Raising a lower bound a few operators at a time: 6 electrons in 5 orbitals of 1-azabutadiene with its C2–C3–N–H9 dihedral at 80°

1-azabutadiene (C₃H₅N, SMILES C=CC=N, with its heavy atoms numbered from the left), turned about its C3–N bond so that the dihedral C2–C3–N–H9 is 80° (from 0°). Bond lengths in Å: C3–N 1.26; C1–H5 1.08. We keep 6 electrons in 5 localized RHF/6-31G* orbitals, and freeze the other 24. Filled in the mean field: 1 = σ(C1–H5), 2 = sp(N), 3 = sp(C3) − sp(N). Empty: 4 = π*(C3–N), 5 = σ*(C1–H5).

Let a_p and b_p remove an up and a down electron from orbital p, and E_pq = a_p†a_q + b_p†b_q. Then H = Σ h_pq E_pq + ½ Σ (pq|rs) (E_pq E_rs − δ_qr E_ps) is defined by these rounded integrals, with h_pq = h_qp and (pq|rs) = (qp|rs) = (rs|pq). Any others are set to zero. That can drop small repulsion integrals, apart from their mean field, which we add to h. With that and the rounding, this H is only a model of the active space. Energies are in millihartree.
h11 = −1933, h22 = −2319, h33 = −2328, h44 = −1722, h55 = −1016, h12 = 5, h14 = 2, h15 = −59, h23 = 68, h24 = −11, h25 = −4, h34 = 224, h35 = 6, h45 = −5
(11|11) = 704, (11|22) = 124, (11|33) = 135, (11|44) = 163, (11|55) = 649, (22|22) = 664, (22|33) = 523, (22|44) = 435, (22|55) = 126, (33|33) = 567, (33|44) = 467, (33|55) = 136, (44|44) = 530, (44|55) = 166, (55|55) = 652
(15|15) = 157, (23|23) = 36, (24|24) = 17, (34|34) = 107
(11|12) = 2, (11|14) = −2, (11|15) = 6, (11|23) = 3, (11|24) = −3, (11|25) = −6, (11|34) = 20, (11|35) = 2, (22|15) = 12, (22|23) = −18, (22|24) = 8, (22|25) = 6, (22|34) = −98, (22|35) = −3, (33|15) = 14, (33|23) = −3, (33|24) = 10, (33|25) = 4, (33|34) = −85, (33|35) = −3, (44|12) = −2, (44|15) = 21, (44|24) = −5, (44|25) = 3, (44|34) = 23, (44|35) = −2, (55|12) = 2, (55|14) = −2, (55|15) = −10, (55|23) = 3, (55|24) = −3, (55|25) = −6, (55|34) = 21, (55|35) = 2
(12|15) = −2, (15|34) = 5, (23|24) = −16, (23|34) = 11, (24|34) = −17

E₀ is the lowest energy of this finite-basis H for 6 electrons with total spin 0. ⟨H⟩ is linear in the moments γ_pq = ⟨E_pq⟩ and Γ(pq|rs) = ⟨E_pq E_rs⟩ − δ_qr γ_ps, the spin-free one- and two-electron reduced density matrices (RDMs). As H is real, we can take the state to be real, with γ_pq = γ_qp and Γ(pq|rs) = Γ(rs|pq) = Γ(qp|sr). Minimizing ⟨H⟩ over all values of the moments that meet a chosen set of necessary conditions is a semidefinite program, and gives a lower bound (the variational 2-RDM method, or bootstrap).

Our operators are the excitations E_pq, the triplet excitations M_pq = √6 b_p†a_q, the singlet pairs S_pq = b_q a_p + b_p a_q, the triplet pairs T_pq = √6 a_q a_p, the hole pairs S† and T†, and c_p = √2 a_p and c†. The square roots only clear fractions. Averaging a state over all directions of its spin leaves γ and Γ unchanged, so we always do so, for trial states too. Then γ and Γ determine the averages of our operators' products. Normal ordering gives
⟨E_pq†E_rs⟩ = δ_pr γ_qs + Γ(qp|rs)
⟨M_pq†M_rs⟩ = 3δ_pr γ_qs − Γ(qp|rs) − 2Γ(qs|rp)
⟨S_pq†S_rs⟩ = Γ(pr|qs) + Γ(ps|qr)

The N-representability conditions that we impose are:
- Sum rules, two for the number of electrons and one for the total spin: Σ γ_pp = 6, Σ_r Γ(pq|rr) = 5γ_pq and Σ_r Γ(pr|rq) = −γ_pq.
- Box bounds: 0 ≤ γ_pp ≤ 2, 0 ≤ Γ(pp|qq) ≤ 4, and any other γ is within ±1 and Γ within ±2.
- ⟨A†A⟩ ≥ 0 for each single operator A above.
- The square O†O has ⟨O†O⟩ ≥ 0 for every real combination O of the operators in a chosen basis, so that their moment matrix ⟨A†B⟩ is positive semidefinite. It has a block for each type of operator, and the constant 1 counts as type E. Complete blocks give the P (S, T), Q (S†, T†) and G (E, M) conditions.

This H is small enough to diagonalize, so we do that first. To make a trial state, we take the main kets of the exact lowest state, and optimize and round their amplitudes. This trial state, which we don't normalize, gives an upper bound. In its kets, pq creates the singlet pair a_p†b_q† + a_q†b_p†, and pp creates a_p†b_p†.
ψ = 500|11 22 33⟩ − 56|11 22 44⟩ − 43|22 33 55⟩ + 13|11 22 34⟩ − 7|11 33 44⟩ − 5|11 23 44⟩ + 5|22 44 55⟩ − |15 22 34⟩ − |22 34 55⟩
Its energy is U ≈ −8195.286, and its correlation energy, counted from its first ket, is 26. The orbitals hold 1.99, 2.00, 1.97, 0.03 and 0.01 electrons. By the gap we mean U minus the lower bound, and by a gain or loss a rise or fall of the lower bound. We also solve with complete blocks beforehand, and use that bound and E₀ to judge our progress and decide when to stop.

We start with these operators in the basis:
Complete blocks: S†, T†
The bound is then −8214.51.

At each step we look for single operators or small groups that would rule out the current minimizer, and shortlist them, mainly by cheap estimates that use ψ. We try each candidate by solving again, and keep the one that raises the bound most per operator. Those that we show or work through are picked afterwards: the winner, and a sample that favours large gains and violations. Choices are made before rounding, and ties or very near ties are broken arbitrarily. Gains, losses and computed bounds follow from the rounded gaps, so a very small gain or loss shows as zero. Moments, matrix entries, weights and other diagnostics are each rounded from unrounded values, so they can disagree in the last digits, or show as zero when small. Numbers are computed in floating point unless they are called proved. Proved bounds are rounded outwards, and the windows between them come from the printed numbers, as do percentages. By the minimizer we mean the optimal moments, taken near their analytic centre if they aren't unique.

The dual solution is a certificate: it writes ⟨H⟩ as the bound plus nonnegative terms, such as weighted squares. A term's slack is its value in ψ, so the slacks add up to the gap and show where the bound, or ψ, falls short. In a tight certificate, an operator's square can therefore have a large weight only if the operator nearly annihilates ψ. A certificate's split into squares isn't unique, so squares that we quote in different places can come from different splits. If a square averages to −v at the minimizer, forcing it up to zero should raise the bound by about kv²/2, where k is its stiffness. A new operator often gains more than that, since it allows other squares too. One extra solve gives the stiffness of every square: 1/k = gᵀ(∇²Φ)⁻¹g, where g is the gradient of that average with respect to the independent moments, and Φ = −μ Σ log det is the interior-point solver's barrier, summed over the blocks and scalar inequalities, at the central path's point with μ = gap/200.

Step 1. The gap is 19.22. We try 22 candidates, and show 10.
(a) The minimizer has Γ(15|55) = 0.12 (0.00 in ψ; coefficient −20 in ⟨H⟩, counting every term with this moment), Γ(11|55) = 0.00, Γ(15|51) = 0.00 and Γ(55|55) = 0. For O = S15 − S55,
⟨O†O⟩ = [Γ(11|55) + Γ(15|51)] + 2Γ(55|55) − 4Γ(15|55) = 0.00 + 0.00 − 0.48 = −0.48, against 0.029 in ψ.
Adding S15 and S55 would give the enlarged matrix the lowest eigenvalue −0.23, whose eigenvector's square has stiffness 310, which suggests a gain of 8.2. They gain 6.38.
(b) The minimizer has Γ(34|44) = −0.11 (−0.01 in ψ; coefficient 46 in ⟨H⟩), Γ(33|44) = 0.01, Γ(34|43) = 0.00 and Γ(44|44) = 0. For O = S34 + S44,
⟨O†O⟩ = [Γ(33|44) + Γ(34|43)] + 2Γ(44|44) + 4Γ(34|44) = 0.01 + 0.00 − 0.44 = −0.43, against 0.031 in ψ.
Adding S34 and S44 would give eigenvalue −0.22 and stiffness 18, so we expect 0.44. They gain 0.29. The new minimizer satisfies this square mainly by moving Γ(34|44) from −0.11 to 0.00.
Gains from other candidates: E15 and E55 → 3.60; E45 and E54 → 0.02; M14 and M54 → 6.18; M45 and M54 → 0.02; M45 and M55 → 0.03; S11 and S55 → 6.37; S14 and S45 → 4.38; S44 and S55 → 0.02.
We keep S15 and S55. Since S55 takes an electron from the nearly empty σ*(C1–H5), it nearly annihilates ψ, and its square averages to only 0.029 there. The new certificate has S55 in the square of S55 − 0.58 S15, with weight 28.

Step 2. The gap is 12.84. We try 23 candidates, and show 8.
Slack in each block or other part of the certificate, leaving out any that rounds to zero: box bounds 0.6, single operators 5.0, S 0.8, S† 5.4, T† 1.0.
(a) The minimizer has Γ(15|15) = −0.28 (−0.17 in ψ; coefficient 157 in ⟨H⟩), Γ(55|55) = 0.000 (0.015 in ψ) and Γ(11|11) = 1.96. For O = S55 + 0.1 S11,
⟨O†O⟩ = 2Γ(55|55) + 0.02Γ(11|11) + 0.4Γ(15|15) = 0.000 + 0.039 − 0.112 = −0.073, against 0.0008 in ψ.
Adding S11 would give eigenvalue −0.078 and stiffness 2300, so we expect 7.0. It gains 6.32.
(b) The minimizer has Γ(44|45) = −0.97 (0.00 in ψ; coefficient 0 in ⟨H⟩), γ44 = 0.04, Γ(44|44) = 0 and Γ(45|54) = 0.03. For O = E44 + E54,
⟨O†O⟩ = [γ44 + Γ(44|44)] + [γ44 + Γ(45|54)] + 2Γ(44|45) = 0.04 + 0.07 − 1.94 = −1.83, against 0.08 in ψ.
Adding E44 and E54 would give eigenvalue −0.92 and stiffness 0.78, so we expect 0.33. They gain 0.14. The new minimizer satisfies this square mainly by moving Γ(44|45) from −0.97 to −0.05.
(c) The minimizer has Γ(45|55) = 0.97 (0.00 in ψ; coefficient 0 in ⟨H⟩), γ45 = 0.00, γ55 = 0.04 and Γ(44|55) = 0.05. For O = E54 + 0.7 E44 − 0.7 E55,
⟨O†O⟩ = [γ44 + Γ(45|54)] + 0.49[γ44 + Γ(44|44)] + 0.49[γ55 + Γ(55|55)] + 1.4Γ(44|45) − 1.4[γ45 + Γ(45|55)] − 0.98Γ(44|55) = 0.07 + 0.02 + 0.02 − 1.36 − 1.36 − 0.05 = −2.66, against 0.07 in ψ.
Adding E44, E54 and E55 would give eigenvalue −1.3 and stiffness 0.39, so we expect 0.33. They gain 0.32.
Gains from other candidates: E44 and E45 → 0.14; M44 and M45 → 0.15; M44 and M54 → 0.15; M45, M54 and M55 → 0.21; S45 → 0.15.
We keep S11, which takes a singlet pair from σ(C1–H5). To see why S55 and S11 go together, note that S55|22 33 55⟩ = S11|11 22 33⟩. These kets have amplitudes −43 and 500 in ψ, so they cancel in S55 + 0.086 S11. Its square averages to 0.00001 in ψ, against 0.029 for S55 alone. The new certificate has S11 in the square of S55 + 0.1 S11 − 0.09 S15, with weight 165, and its cross terms with S11 supply 67 of the coefficient 157 of Γ(15|15) in ⟨H⟩.

Step 3. The gap is 6.52. We try 23 candidates, and show 12.
Slack by part: single operators 2.1, S 0.2, S† 2.5, T† 1.7.
Terms with most slack, taking at most one from each block: the square of T13† + 0.22 T24† − 0.22 T34† − 0.11 T15† + … with weight 29 has 1.3; the square of M45 with weight 28 has 1.2.
(a) The minimizer has Γ(33|44) = 0.013 (0.003 in ψ), Γ(34|34) = −0.243 (−0.221 in ψ; coefficient 107 in ⟨H⟩), γ33 = 1.97, γ44 = 0.033 and Γ(34|43) = 0.006. For O = M34 − 0.1 M43,
⟨O†O⟩ = [3γ44 − 2Γ(33|44) − Γ(34|43)] + 0.01[3γ33 − 2Γ(33|44) − Γ(34|43)] + 0.6Γ(34|34) = 0.067 + 0.059 − 0.146 = −0.020, against 0.0014 in ψ.
Adding M34 and M43 would give eigenvalue −0.024 and stiffness 3000, so we expect 0.86. They gain 1.33.
(b) The minimizer has Γ(33|34) = 0.113 (0.05 in ψ; coefficient −170 in ⟨H⟩), γ33 = 1.970, γ34 = 0.097 and Γ(33|33) = 1.970. For O = M33 + 0.5 M34,
⟨O†O⟩ = [3γ33 − 3Γ(33|33)] + 0.25[3γ44 − 2Γ(33|44) − Γ(34|43)] + [3γ34 − 3Γ(33|34)] = 0.000 + 0.017 − 0.048 = −0.031, against 0.0061 in ψ.
Adding M33 and M34 would give eigenvalue −0.025 and stiffness 2300, so we expect 0.72. They gain 1.38.
(c) The minimizer has Γ(45|55) = 1.20 (0.00 in ψ; coefficient 0 in ⟨H⟩), Γ(44|55) = 0.04, Γ(45|54) = −0.01 and Γ(55|55) = 0.02. For O = S45 − S55,
⟨O†O⟩ = [Γ(44|55) + Γ(45|54)] + 2Γ(55|55) − 4Γ(45|55) = 0.03 + 0.04 − 4.80 = −4.73, against 0.03 in ψ.
Adding S45 would give eigenvalue −2.4 and stiffness 0.21, so we expect 0.60. It gains 0.30.
Gains from other candidates: E15, E34 and E43 → 0.83; E44 and E45 → 0.28; M44 and M45 → 0.29; M44, M45 and M55 → 0.35; S14 → 0.00; S33 → 0.01; S34 → 0.01; S35 → 0.32; S44 → 0.01.
We keep M33 and M34. Since M34 puts an electron into the nearly full sp(C3) − sp(N), it nearly annihilates ψ, and its square averages to only 0.075 there. The new certificate has M34 in the square of M33 + 0.24 M34, with weight 108, and its cross terms with M34 supply −157 of the coefficient −170 of Γ(33|34) in ⟨H⟩.

Step 4. The gap is 5.14. We try 42 candidates, and show 11.
(a) The minimizer has Γ(15|34) = −0.35 (−0.01 in ψ; coefficient 10 in ⟨H⟩), γ33 = 1.97, γ55 = 0.020, Γ(15|51) = 0.000 and Γ(34|43) = 0.00. For O = E15 + 0.2 E43,
⟨O†O⟩ = [γ55 + Γ(15|51)] + 0.04[γ33 + Γ(34|43)] + 0.4Γ(15|34) = 0.020 + 0.079 − 0.140 = −0.041, against 0.091 in ψ.
Adding E15 and E43 would give eigenvalue −0.041 and stiffness 1100, so we expect 0.92. They gain 0.92.
(b) The minimizer has Γ(45|55) = 0.95 (0.00 in ψ; coefficient 0 in ⟨H⟩), Γ(44|55) = 0.04, Γ(45|54) = −0.02 and Γ(55|55) = 0.02. For O = M45 + M55,
⟨O†O⟩ = [3γ55 − 2Γ(44|55) − Γ(45|54)] + [3γ55 − 3Γ(55|55)] − 6Γ(45|55) = 0.00 + 0.00 − 5.70 = −5.70, against 0.04 in ψ.
Adding M45 and M55 would give eigenvalue −2.8 and stiffness 0.10, so we expect 0.39. They gain 0.28, and separately they gain 0.00 and 0.00.
Gains from other candidates: M11 → 0.10; M23 → 0.29; M45 → 0.00; M54 → 0.13; S25 → 0.36; S34 → 0.00; S35 → 0.13; S44 → 0.00; S45 → 0.18.
We keep E15 and E43.

Step 5. The gap is 4.22. We try 51 candidates, and show 10.
Slack by part: E 1.42, M 0.08, S 0.03, S† 2.00, T† 0.69.
The minimizer has Γ(24|33) = −0.16 (0.00 in ψ; coefficient 20 in ⟨H⟩). For A = M33 and B = M24,
⟨A†A⟩ = 3γ33 − 3Γ(33|33) = 0.0042
⟨A†B⟩ = −2Γ(23|34) − Γ(24|33) = 0.0082, ⟨B†B⟩ = 3γ44 − 2Γ(22|44) − Γ(24|42) = 0.0084
So O = A − 0.8B has ⟨O†O⟩ = −0.0035, against 0.0033 in ψ.
Adding M24 would give eigenvalue −0.0022 and stiffness 38000, so we expect 0.09. It gains 0.16.
Other candidates:
add | lowest eigenvector of the enlarged matrix | eigenvalue −v | eigenvector's square in ψ | k | kv²/2 | gain
E34, E51 | 0.7 E34 + 0.7 E15 + 0.2 E43 + 0.1 E51 | −0.089 | 0.022 | 590 | 2.3 | 1.31
E35 | 0.7 E15 − 0.7 E35 + 0.1 E43 | −0.014 | 0.037 | 1600 | 0.16 | 0.21
E51 | E15 + 0.1 E43 + 0.09 E51 | −0.017 | 0.023 | 23000 | 3.3 | 0.82
M23 | 0.7 M23 − 0.6 M33 − 0.4 M34 | −0.014 | 0.0061 | 4700 | 0.46 | 0.44
M32 | 0.9 M33 − 0.4 M32 + 0.2 M34 | −0.016 | 0.0084 | 3800 | 0.49 | 0.80
M43 | 0.7 M34 + 0.7 M33 − 0.07 M43 | −0.0038 | 0.00078 | 1300 | 0.01 | 0.01
M45 | 0.8 M45 − 0.6 M34 − 0.1 M33 | −0.077 | 0.052 | 1.8 | 0.01 | 0.00
M45, M55 | 0.7 M45 + 0.7 M55 + … | −3.5 | 0.02 | 0.11 | 0.67 | 0.41
S45 | 0.7 S55 − 0.7 S45 + … | −2.3 | 0.01 | 0.25 | 0.66 | 0.31
We keep E51, which moves an electron from σ(C1–H5) to σ*(C1–H5). Note that E15|22 33 55⟩ = E51|11 22 33⟩. These kets have amplitudes −43 and 500 in ψ, so they cancel in E15 + 0.086 E51. Its square averages to 0.00004 in ψ, against 0.015 for E15 alone. The new certificate has E51 in the square of E15 + 0.09 E51 + 0.07 E43, with weight 67.

Step 6. The gap is 3.40. We try 52 candidates.
Terms with most slack: the square of S25† − 0.42 S35† + 0.21 S23† + 0.16 S24† + … with weight 59 has 1.0; the square of E15 + 0.09 E51 + 0.07 E43 with weight 67 has 0.6.
As a check, we then solve for each operator not yet in block M, with these gains: M11 → 0.00; M12 → 0.00; M13 → 0.00; M14 → 0.00; M15 → 0.00; M21 → 0.00; M22 → 0.55; M23 → 0.44; M24 → 0.17; M25 → 0.00; M31 → 0.00; M32 → 0.71; M35 → 0.00; M41 → 0.00; M42 → 0.06; M43 → 0.01; M44 → 0.01; M45 → 0.00; M51 → 0.00; M52 → 0.03; M53 → 0.09; M54 → 0.15; M55 → 0.00.
The best of these is also the best of our candidates. We keep M32, which moves an electron from sp(N) to sp(C3) − sp(N) and flips its spin.

Step 7. The gap is 2.690. We try 52 candidates, and show 7.
(a) The minimizer has Γ(45|55) = 1.08 (0.00 in ψ; coefficient 0 in ⟨H⟩), Γ(44|55) = 0.04, Γ(45|54) = 0.01 and Γ(55|55) = 0.01. For O = S45 − S55,
⟨O†O⟩ = [Γ(44|55) + Γ(45|54)] + 2Γ(55|55) − 4Γ(45|55) = 0.05 + 0.02 − 4.32 = −4.25, against 0.03 in ψ.
Adding S45 would give eigenvalue −2.1 and stiffness 0.13, so we expect 0.29. It gains 0.164.
(b) The minimizer has Γ(44|45) = −1.08 (0.00 in ψ; coefficient 0 in ⟨H⟩), γ44 = 0.03 and Γ(44|44) = 0. For O = E44 + E54,
⟨O†O⟩ = [γ44 + Γ(44|44)] + [γ44 + Γ(45|54)] + 2Γ(44|45) = 0.03 + 0.04 − 2.16 = −2.09, against 0.08 in ψ.
Adding E44 and E54 would give eigenvalue −1.0 and stiffness 0.53, so we expect 0.27. They gain 0.437, and separately they gain 0.229 and 0.006.
(c) The minimizer has Γ(15|43) = −0.035 (0.00 in ψ; coefficient 10 in ⟨H⟩), Γ(15|34) = −0.17 (−0.01 in ψ; coefficient 10 in ⟨H⟩), γ33 = 1.97, γ44 = 0.033, γ55 = 0.030, Γ(15|51) = 0.000, Γ(34|34) = −0.23 and Γ(34|43) = −0.002. For O = E34 + 0.9 E15 + 0.2 E43,
⟨O†O⟩ = [γ44 + Γ(34|43)] + 0.81[γ55 + Γ(15|51)] + 0.04[γ33 + Γ(34|43)] + 1.8Γ(15|43) + 0.4Γ(34|34) + 0.36Γ(15|34) = 0.031 + 0.024 + 0.079 − 0.063 − 0.092 − 0.061 = −0.082, against 0.030 in ψ.
Adding E34 would give eigenvalue −0.073 and stiffness 610, so we expect 1.6. It gains 0.582.
Gains from other candidates: M23 → 0.308; M45 and M55 → 0.228; S14 → 0.006; S35 → 0.114.
We keep E34, which moves an electron from π*(C3–N) to sp(C3) − sp(N). Note that E34|11 22 44⟩ = E43|11 22 33⟩. These kets have amplitudes −56 and 500 in ψ, so they cancel in E34 + 0.11 E43. Its square averages to 0.0029 in ψ, against 0.028 for E34 alone. The new certificate has E34 in the square of E34 + 0.12 E15 + 0.12 E43 + 0.06 E51, with weight 33, and its cross terms with E34 supply 8.3 of the coefficient 10 of Γ(15|43) in ⟨H⟩.

Step 8. The gap is 2.108. We try 51 candidates, and show 9.
Slack by part: E 0.45, M 0.09, S† 1.20, T† 0.37.
(a) The minimizer has γ34 = 0.00 (0.05 in ψ; coefficient 448 in ⟨H⟩). For A = M23, B = M33 and C = M34,
⟨A†A⟩ = 3γ33 − 2Γ(22|33) − Γ(23|32) = 0.006
⟨A†B⟩ = −3Γ(23|33) = 0.0027, ⟨B†B⟩ = 3γ33 − 3Γ(33|33) = 0.009
⟨A†C⟩ = −3Γ(23|43) = 0.019, ⟨B†C⟩ = 3γ34 − 3Γ(33|34) = −0.023, ⟨C†C⟩ = 3γ44 − 2Γ(33|44) − Γ(34|43) = 0.083
So O = A − 0.9B − 0.4C has ⟨O†O⟩ = −0.010, against 0.0060 in ψ.
Adding M23 would give eigenvalue −0.0090 and stiffness 4400, so we expect 0.18. It gains 0.212.
(b) The minimizer has Γ(34|44) = −0.064 (−0.01 in ψ; coefficient 46 in ⟨H⟩), γ33 = 1.97, γ34 = 0.00, γ44 = 0.033, Γ(34|34) = −0.23, Γ(34|43) = −0.001 and Γ(44|44) = 0.02. For O = E34 + 0.7 E44 + 0.1 E43,
⟨O†O⟩ = [γ44 + Γ(34|43)] + 0.49[γ44 + Γ(44|44)] + 0.01[γ33 + Γ(34|43)] + 1.4Γ(34|44) + 0.2Γ(34|34) + 0.14[γ34 + Γ(34|44)] = 0.032 + 0.026 + 0.020 − 0.090 − 0.046 − 0.009 = −0.067, against 0.026 in ψ.
Adding E44 would give eigenvalue −0.057 and stiffness 50, so we expect 0.081. It gains 0.375.
(c) The minimizer has Γ(45|55) = 1.00 (0.00 in ψ; coefficient 0 in ⟨H⟩), Γ(44|55) = 0.03, Γ(45|54) = −0.02 and Γ(55|55) = 0.01. For O = S45 − S55,
⟨O†O⟩ = [Γ(44|55) + Γ(45|54)] + 2Γ(55|55) − 4Γ(45|55) = 0.01 + 0.02 − 4.00 = −3.97, against 0.03 in ψ.
Adding S45 would give eigenvalue −2.0 and stiffness 0.17, so we expect 0.34. It gains 0.216.
Gains from other candidates: M11 → 0.020; M44 → 0.064; M45 → 0.048; M45 and M55 → 0.335; S24 → 0.031; S25 → 0.259.
We keep E44, which counts the electrons in π*(C3–N). The new certificate has E44 in the square of E15 + 0.14 E44 + 0.13 E34 + 0.09 E51 + …, with weight 49, and its cross terms with E44 supply 15 of the coefficient 42 of Γ(15|44) in ⟨H⟩.

Step 9. The gap is 1.733. We try 52 candidates, and show 8.
Terms with most slack: the square of S25† − 0.24 S35† + 0.15 S24† − 0.09 S34† + … with weight 94 has 0.56; the square of E15 + 0.66 E34 + 0.14 E44 + 0.12 E43 + … with weight 33 has 0.28.
(a) The minimizer has Γ(45|55) = 0.96 (0.00 in ψ; coefficient 0 in ⟨H⟩), Γ(44|55) = 0.02, Γ(45|54) = −0.01 and Γ(55|55) = 0.01. For O = S45 − S55,
⟨O†O⟩ = [Γ(44|55) + Γ(45|54)] + 2Γ(55|55) − 4Γ(45|55) = 0.01 + 0.02 − 3.84 = −3.81, against 0.03 in ψ.
Adding S45 would give eigenvalue −1.9 and stiffness 0.11, so we expect 0.20. It gains 0.140.
(b) The minimizer has Γ(34|54) = −0.078 (0.00 in ψ; coefficient 0 in ⟨H⟩), γ44 = 0.03, γ55 = 0.02, Γ(33|44) = 0.01 and Γ(34|43) = 0.00. For O = M45 − 0.9 M34,
⟨O†O⟩ = [3γ55 − 2Γ(44|55) − Γ(45|54)] + 0.81[3γ44 − 2Γ(33|44) − Γ(34|43)] + 5.4Γ(34|54) = 0.03 + 0.06 − 0.42 = −0.33, against 0.10 in ψ.
Adding M45 would give eigenvalue −0.18 and stiffness 2.2, so we expect 0.036. It gains 0.035.
(c) The minimizer has Γ(44|45) = −0.96 (0.00 in ψ; coefficient 0 in ⟨H⟩), γ45 = 0.00 and Γ(44|44) = 0.02. For O = E44 + E45,
⟨O†O⟩ = [γ44 + Γ(44|44)] + [γ55 + Γ(45|54)] + 2[γ45 + Γ(44|45)] = 0.05 + 0.01 − 1.92 = −1.86, against 0.07 in ψ.
Adding E45 would give eigenvalue −0.94 and stiffness 0.46, so we expect 0.20. It gains 0.304.
Gains from other candidates: E45, E54 and E55 → 0.382; M44 and M45 → 0.299; M45 and M55 → 0.291; M54 and M55 → 0.192; S44 → 0.015.
We keep E45, which moves an electron from σ*(C1–H5) to π*(C3–N). The new certificate has E45 in the square of E15 + 0.51 E34 + 0.15 E44 + 0.03 E45 + …, with weight 38.

Step 10. The gap is 1.429. We try 52 candidates, and show 14.
(a) The minimizer has Γ(25|55) = 0.033 (0.000 in ψ; coefficient −12 in ⟨H⟩). For A = M55, B = M25 and C = M24,
⟨A†A⟩ = 3γ55 − 3Γ(55|55) = 0.02
⟨A†B⟩ = −3Γ(25|55) = −0.10, ⟨B†B⟩ = 3γ55 − 2Γ(22|55) − Γ(25|52) = 0.00
⟨A†C⟩ = −Γ(24|55) − 2Γ(25|54) = 0.05, ⟨B†C⟩ = 3γ45 − 2Γ(22|45) − Γ(24|52) = 0.00, ⟨C†C⟩ = 3γ44 − 2Γ(22|44) − Γ(24|42) = 0.00
So O = A + 0.9B − 0.5C has ⟨O†O⟩ = −0.21, against less than 0.001 in ψ.
Adding M24, M25 and M55 would give eigenvalue −0.10 and stiffness 38, so we expect 0.19. They gain 0.261, and separately they gain 0.099, 0.003 and 0.004.
(b) The minimizer has Γ(15|34) = −0.10 (−0.01 in ψ; coefficient 10 in ⟨H⟩). For A = E34, B = E43, C = E51 and D = E11,
⟨A†A⟩ = γ44 + Γ(34|43) = 0.0300
⟨A†B⟩ = Γ(34|34) = −0.223, ⟨B†B⟩ = γ33 + Γ(34|43) = 1.97
⟨A†C⟩ = Γ(15|34) = −0.099, ⟨B†C⟩ = Γ(15|43) = 0.02, ⟨C†C⟩ = γ11 + Γ(15|51) = 1.98
⟨A†D⟩ = Γ(11|34) = 0.124, ⟨B†D⟩ = Γ(11|34) = 0.12, ⟨C†D⟩ = Γ(11|15) = 0.00, ⟨D†D⟩ = γ11 + Γ(11|11) = 3.95
So O = A + 0.1B + 0.05C − 0.03D has ⟨O†O⟩ = −0.0043, against 0.0050 in ψ.
Adding E11 would give eigenvalue −0.0048 and stiffness 18000, so we expect 0.21. It gains 0.188.
Gains from other candidates: the constant → 0.177; E14 → 0.009; E22 → 0.180; E33 → 0.177; M21 → 0.005; M23 → 0.177; M24 → 0.099; M31 → 0.004; M45 and M54 → 0.022; S25 → 0.163; S35 → 0.015; S44 → 0.012.
We keep E11, which counts the electrons in σ(C1–H5).

Step 11. The gap is 1.241. We try 51 candidates, and show 8.
Terms with most slack: the square of S25† + 0.45 S24† − 0.26 S34† − 0.21 S35† + … with weight 76 has 0.47; the square of E34 + 0.39 E15 + 0.13 E43 + 0.09 E44 + … with weight 56 has 0.18.
(a) The minimizer has Γ(45|45) = 1.42 (0.00 in ψ; coefficient 0 in ⟨H⟩), γ44 = 0.03, γ55 = 0.02, Γ(44|55) = 0.01 and Γ(45|54) = 0.00. For O = M45 + M54,
⟨O†O⟩ = [3γ55 − 2Γ(44|55) − Γ(45|54)] + [3γ44 − 2Γ(44|55) − Γ(45|54)] − 6Γ(45|45) = 0.04 + 0.07 − 8.52 = −8.41, against 0.12 in ψ.
Adding M45 and M54 would give eigenvalue −4.2 and stiffness 0.0020, so we expect 0.018. They gain 0.040, and separately they gain 0.002 and 0.021. The new minimizer satisfies this square mainly by moving Γ(45|45) from 1.42 to 0.01.
(b) The minimizer has Γ(15|45) = −0.11 (0.00 in ψ; coefficient 0 in ⟨H⟩), Γ(11|44) = 0.06, Γ(14|41) = −0.02 and Γ(55|55) = 0.01. For O = S14 + S55,
⟨O†O⟩ = [Γ(11|44) + Γ(14|41)] + 2Γ(55|55) + 4Γ(15|45) = 0.04 + 0.02 − 0.44 = −0.38, against 0.056 in ψ.
Adding S14 would give eigenvalue −0.20 and stiffness 1.7, so we expect 0.034. It gains 0.018. The new minimizer satisfies this square mainly by moving Γ(15|45) from −0.11 to 0.00.
(c) The minimizer has Γ(35|55) = −0.04 (0.00 in ψ; coefficient 4 in ⟨H⟩) and Γ(25|55) = 0.025 (0.000 in ψ; coefficient −12 in ⟨H⟩). For A = E35, B = E55, C = E25 and D = E24,
⟨A†A⟩ = γ55 + Γ(35|53) = 0
⟨A†B⟩ = Γ(35|55) = −0.038, ⟨B†B⟩ = γ55 + Γ(55|55) = 0.034
⟨A†C⟩ = Γ(25|53) = 0.001, ⟨B†C⟩ = Γ(25|55) = 0.025, ⟨C†C⟩ = γ55 + Γ(25|52) = 0.00
⟨A†D⟩ = Γ(24|53) = −0.001, ⟨B†D⟩ = Γ(24|55) = −0.021, ⟨C†D⟩ = γ45 + Γ(24|52) = 0.00, ⟨D†D⟩ = γ44 + Γ(24|42) = 0.00
So O = A + 0.9B − 0.6C + 0.5D has ⟨O†O⟩ = −0.089, against 0.024 in ψ.
Adding E24, E25, E35 and E55 would give eigenvalue −0.061 and stiffness 50, so we expect 0.093. They gain 0.555.
Gains from other candidates: E35 → 0.045; M23 → 0.136; S24 → 0.003; S25 → 0.102; S44 → 0.008.
We keep E24, E25, E35 and E55.

Step 12. The gap is 0.686. We try 50 candidates, and show 11.
(a) The minimizer has Γ(35|55) = −0.0073 (0.000 in ψ; coefficient 4 in ⟨H⟩), γ55 = 0.0176 (0.0147 in ψ), Γ(11|35) = −0.0042 (0.000 in ψ; coefficient 4 in ⟨H⟩), γ11 = 1.9824, γ35 = −0.0019, Γ(11|11) = 1.9798, Γ(11|55) = 0, Γ(35|53) = −0.009 and Γ(55|55) = 0.0150. For O = E55 + 0.83 E11 + 0.7 E35 − 1.7,
⟨O†O⟩ = [γ55 + Γ(55|55)] + 0.6889[γ11 + Γ(11|11)] + 0.49[γ55 + Γ(35|53)] + 2.89 + 1.66Γ(11|55) + 1.4Γ(35|55) − 3.4γ55 + 1.162Γ(11|35) − 2.822γ11 − 2.38γ35 = 5.6564 (diagonal) − 5.6648 (cross terms) = −0.0084, against 0.0024 in ψ.
Adding the constant would give eigenvalue −0.0037 and stiffness 8500, so we expect 0.058. It gains 0.355.
(b) The minimizer has Γ(45|45) = 0.80 (0.00 in ψ; coefficient 0 in ⟨H⟩) and Γ(44|44) = 0.02. For O = S44 − S55,
⟨O†O⟩ = 2Γ(44|44) + 2Γ(55|55) − 4Γ(45|45) = 0.04 + 0.03 − 3.20 = −3.13, against 0.08 in ψ.
Adding S44 would give eigenvalue −1.6 and stiffness 0.0018, so we expect 0.002. It gains 0.000. The new minimizer satisfies this square mainly by moving Γ(45|45) from 0.80 to 0.
(c) The minimizer has Γ(23|23) = 0.0050 (0.0031 in ψ; coefficient 36 in ⟨H⟩). For A = M23 and B = M32,
⟨A†A⟩ = 3γ33 − 2Γ(22|33) − Γ(23|32) = 0.00215
⟨A†B⟩ = −3Γ(23|23) = −0.0149, ⟨B†B⟩ = 3γ22 − 2Γ(22|33) − Γ(23|32) = 0.078
So O = A + 0.2B has ⟨O†O⟩ = −0.00069, against 0.00060 in ψ.
Adding M23 would give eigenvalue −0.0064 and stiffness 14000, so we expect 0.29. It gains 0.228.
Gains from other candidates: E14 → 0.021; E22 → 0.118; E33 → 0.351; M24 → 0.020; M45 and M54 → 0.009; S14 → 0.032; S24 → 0.000; S25 → 0.019.
We keep the constant.

Step 13. The gap is 0.331. We try 47 candidates, and show 8.
Slack by part: single operators 0.001, E 0.107, M 0.017, S 0.002, S† 0.189, T† 0.015.
add | eigenvector | −v | in ψ | k | kv²/2 | gain
E14 | 0.8 E14 − 0.4 E55 + 0.3 E44 + 0.4 + … | −0.013 | 0.0047 | 1900 | 0.16 | 0.081
E21 | 0.8 E21 − 0.4 E35 + 0.3 E25 + 0.2 E45 + … | −0.00079 | 0.0018 | 3800 | 0.001 | 0.005
M14, M44 | 0.7 M14 − 0.7 M44 + 0.09 M34 + … | −0.061 | 0.0007 | 160 | 0.30 | 0.080
M23 | 0.7 M23 − 0.6 M33 + 0.2 M32 − 0.2 M34 | −0.0044 | 0.00042 | 14000 | 0.14 | 0.177
M45, M54 | 0.7 M45 + 0.7 M54 + … | −1.1 | 0.06 | 0.0017 | 0.001 | 0.002
S33 | S55 + 0.09 S11 + 0.021 S33 + … | −0.0018 | 0.0018 | 170 | <0.001 | 0.001
S44 | 0.7 S55 − 0.7 S44 + 0.04 S11 | −0.73 | 0.026 | 0.0039 | 0.001 | 0.001
S45 | 0.7 S15 − 0.7 S45 + … | −0.021 | 0.0001 | 1100 | 0.24 | 0.078
We keep M23, which moves an electron from sp(C3) − sp(N) to sp(N) and flips its spin.

With 19 operators added, the bound is −8195.440 and the gap is 0.154. We stop here, because little is left to gain in this way.

To judge what completing one block would gain, we can add up kv²/2 over the negative eigenvectors that it would have at the last minimizer:
block | lowest eigenvalue | Σ kv²/2 | gain
E | −0.39 | 0.22 | 0.107
M | −1.1 | 0.50 | 0.101
S | −0.78 | 0.35 | 0.098
T | 0 | 0 | 0.000
Completing every block, which gives all of P, Q and G, would leave a gap of 0.026. Adding the T1 and T2 conditions as well, ⟨O†O + OO†⟩ ≥ 0 for every cubic O, would leave 0.022.

To see which of the first 12 choices still matter, we take each out of the final basis in turn:
operators | gain when added | loss if removed now
S15, S55 | 6.38 | 0.248
S11 | 6.32 | 0.248
M33, M34 | 1.38 | 1.027
E15, E43 | 0.92 | 2.528
E51 | 0.82 | 1.544
M32 | 0.71 | 0.376
E34 | 0.582 | 0.357
E44 | 0.375 | 0.296
E45 | 0.304 | 0.022
E11 | 0.188 | 0.304
E24, E25, E35, E55 | 0.555 | 0.946
1 | 0.355 | 0.304

The sum-of-squares certificate for the conditions that we chose, rounded to rational numbers and verified in exact arithmetic, proves E₀ ≥ −8195.441. These are some of its main squares:
weight | operator | slack
423 | E15 + 0.09 E51 − 0.05 E55 + 0.09 + … | 0.033
215 | S33† − 0.29 S23† + 0.12 S22† + 0.12 S44† + … | 0.0002
190 | E11 + E55 − 0.05 E25 − 2 + … | 0.0003
128 | S11† + 0.09 S55† + 0.05 S15† + … | 0.002
112 | S55 + 0.09 S11 + … | 0.002
35 | E34 + 0.13 E24 + 0.11 E43 + 0.05 E44 + … | 0.006
Note that S33†|11 22 44⟩ = S44†|11 22 33⟩. These kets have amplitudes −56 and 500 in ψ, so they cancel in S33† + 0.11 S44†. Its square averages to 0.00002 in ψ, against 0.049 for S33† alone.

With the trial state, we have proved −8195.441 ≤ E₀ ≤ −8195.286, a window of 0.155, or 0.60% of ψ's correlation energy. Our earlier diagonalization gave E₀ ≈ −8195.308, so the lower bound is off by 0.133 and the upper by 0.022.